Free energy of the Blume–Capel model on a two-dimensional net with coordination 4 and 6

The infinite net has sites A and B in each cell (x,y). The bonds are A–A(1,0), A–B, A–B(0,−1), B–B(1,0), B–B(0,1) and their translates, where a bare letter means cell 0. Each site has a spin σ = +1, 0 or −1. The Boltzmann weight has a factor (5/4)^(σᵢσⱼ) for each bond. Z sums these weights on a box of N sites with free boundaries. Bound p = lim (ln Z)/N, which is −βf per site.

Bounds are rounded outwards (lower ones down, upper ones up). Gaps and percentages come from the printed numbers.

The best product state found is uniform. Its mean log weight is zero, so its entropy gives p ≥ 1.0986 (Gibbs–Bogoliubov).

Order the sites by y, then x, then letter, and write the weight as a product of one factor W per site, which depends on that site and on a few earlier ones, its shield. Summing over the last site turns its W into a number R(shield), and so on backwards, so each site multiplies Z by between min R and max R. Moving a positive factor from some sites in one W to their translates in another leaves p unchanged, and can make R more even. Each site is numbered 0, and its shield 1, 2, … is the first k of its list, but always includes those before the semicolon, with which it interacts.
A: A(−1,0), B(0,−1); B(1,−1), B(−1,0), B(2,−1), B(3,−1), B(−2,0), B(4,−1)
B: A, B(−1,0), B(0,−1); B(1,−1), B(2,−1), B(−2,0), B(3,−1), B(−3,0)
Shield states are listed up to reversing all spins.

With nothing moved, only the sites that interact with site 0 matter.
A: W = (5/4)^(σ₀σ₁ + σ₀σ₂), so R(++) = 25/16 + 1 + 16/25 = 1281/400, R(+0) = R(0+) = 5/4 + 1 + 4/5 = 61/20, R(+−) = R(00) = 3.
B: W = (5/4)^(σ₀σ₁ + σ₀σ₂ + σ₀σ₃), so R(+++) = 1.953 + 1 + 0.512 = 3.465, R(++0) = R(+0+) = R(0++) = 1.563 + 1 + 0.640 = 3.203, R(+0−) = R(+−0) = R(0+−) = R(000) = 3 = 3.000, and otherwise R = 3.050.
Hence, rounding outwards, 3 × 3.000 ≤ e^(2p) ≤ 1281/400 × 3.466, and 1.098 ≤ p ≤ 1.204.

At k = 3, move factors from 1 of A to 0 of A; 2 of A to 0 of B; 1,2 of A to 0,3 of A and 1,3 of B to 0,2 of A.
A: W = (5/4)^(σ₀σ₁ + σ₀σ₂) · (44/43)^(σ₀² − σ₁²) · (39/40)^(σ₂²) · (26/25)^(σ₀σ₃ − σ₁σ₂) · (43/42)^(σ₀σ₂), so R(+++) = 3.039, R(++0) = 3.002, R(++−) = 1.4420 + 0.9162 + 0.6095 ≈ 2.968, R(+0+) = 3.047, R(+00) = 3.027, R(+0−) = 3.011, R(+−+) = 3.019, R(+−0) = 3.020, R(+−−) = 3.023, R(0++) = 1.32786 + 0.97500 + 0.74959 ≈ 3.052, R(0+0) = 3.031, R(0+−) = 3.013, R(00+) = 3.048, R(000) = 3.047.
B: W = (5/4)^(σ₀σ₁ + σ₀σ₂ + σ₀σ₃) · (40/39)^(σ₀²) · (42/43)^(σ₁σ₃), so R(+++) = 1.9566 + 0.9767 + 0.5129 ≈ 3.446, R(++0) = R(0++) = 3.259, R(++−) = R(+−−) = 3.176, R(+0+) = 3.183, R(+00) = R(0+0) = R(00+) = 3.103, R(+0−) = 3.124, R(+−+) = 1.252 + 0.977 + 0.801 = 3.030, R(+−0) = R(0+−) = R(000) = 3.051.
Hence, rounding outwards, 2.967 × 3.030 ≤ e^(2p) ≤ 3.053 × 3.447, and 1.098 ≤ p ≤ 1.177.

At k = 4, move factors from 2 of B to 0 of B; 3 of B to 0 of B; 1,2 of A to 0,3 of A; 1,2 of B to 0,4 of A; 1,3 of B to 0,2 of A and 2,3 of B to 0,4 of B.
A: W = (5/4)^(σ₀σ₁ + σ₀σ₂) · (20/19)^(σ₀σ₃ − σ₁σ₂) · (29/28)^(σ₀σ₄) · (28/27)^(σ₀σ₂). The 41 sums run from R(0000) = 3 = 3.000 to R(+−−−) = 0.931 + 1.053 + 1.190 = 3.174.
B: W = (5/4)^(σ₀σ₁ + σ₀σ₂ + σ₀σ₃) · (56/55)^(2σ₀² − σ₂² − σ₃²) · (28/29)^(σ₁σ₂) · (27/28)^(σ₁σ₃) · (33/32)^(σ₀σ₄ − σ₂σ₃). The 41 sums run from R(0++−) = 1.4692 + 0.9354 + 0.6400 ≈ 3.045 to R(+−−−) = 0.8080 + 1.0047 + 1.3426 ≈ 3.155.
Hence, rounding outwards, 3.000 × 3.044 ≤ e^(2p) ≤ 3.174 × 3.156, and 1.105 ≤ p ≤ 1.153.

Next, arbitrary moved factors are optimized for each side separately, the lower one by a local search. The upper bound is then the Markov entropy decomposition, which replaces the entropy per site by that of a site given its shield. Gaps are relative to Δ = p − 1.0986, the gain over uniformly random states, which is 0.0311 at the midpoint of the best bounds.
k | shield states | p ≥ | p ≤ | gap/Δ | time
2 | 19 | 1.100 | 1.159 | 190% | 0.07 s
3 | 28 | 1.110 | 1.148 | 122% | 0.05 s
4 | 82 | 1.1263 | 1.1331 | 22% | 0.07 s
5 | 244 | 1.1287 | 1.1307 | 6.4% | 0.1 s
6 | 730 | 1.1291 | 1.1303 | 3.9% | 0.3 s
7 | 2,188 | 1.12953 | 1.12990 | 1.2% | 5 s
8 | 6,562 | 1.12960 | 1.12983 | 0.74% | 37 s

Adding B(−1,0) for A and B(1,−1) for B at k = 4 divides the gap by 5.6, while adding B(1,−1) for A at k = 3 removes 36% of it. The Bethe approximation, 1.1269, lies 8.7% of Δ below the best lower bound. At k = 5, the upper bound is 1.204 with nothing moved, 1.1720 with one-site factors, 1.1311 with pairs, 1.1308 with triples and 1.1307 with four-site factors, as with all factors.

The local distribution that attains the k = 8 upper bound has, uncertified, ⟨σᵢσⱼ⟩ = 0.123 and ⟨σᵢ²⟩ = 0.689, against 0 and 0.667 in the product state. With an added weight w^(σᵢ²) for each site, w = 20/21 gives p ≤ 1.09650 and w = 21/20 gives p ≤ 1.16370. As p is convex in ln w, with slope ⟨σᵢ²⟩, chords to p ≥ 1.12960 prove 0.678 ≤ ⟨σᵢ²⟩ ≤ 0.699, averaged over sites.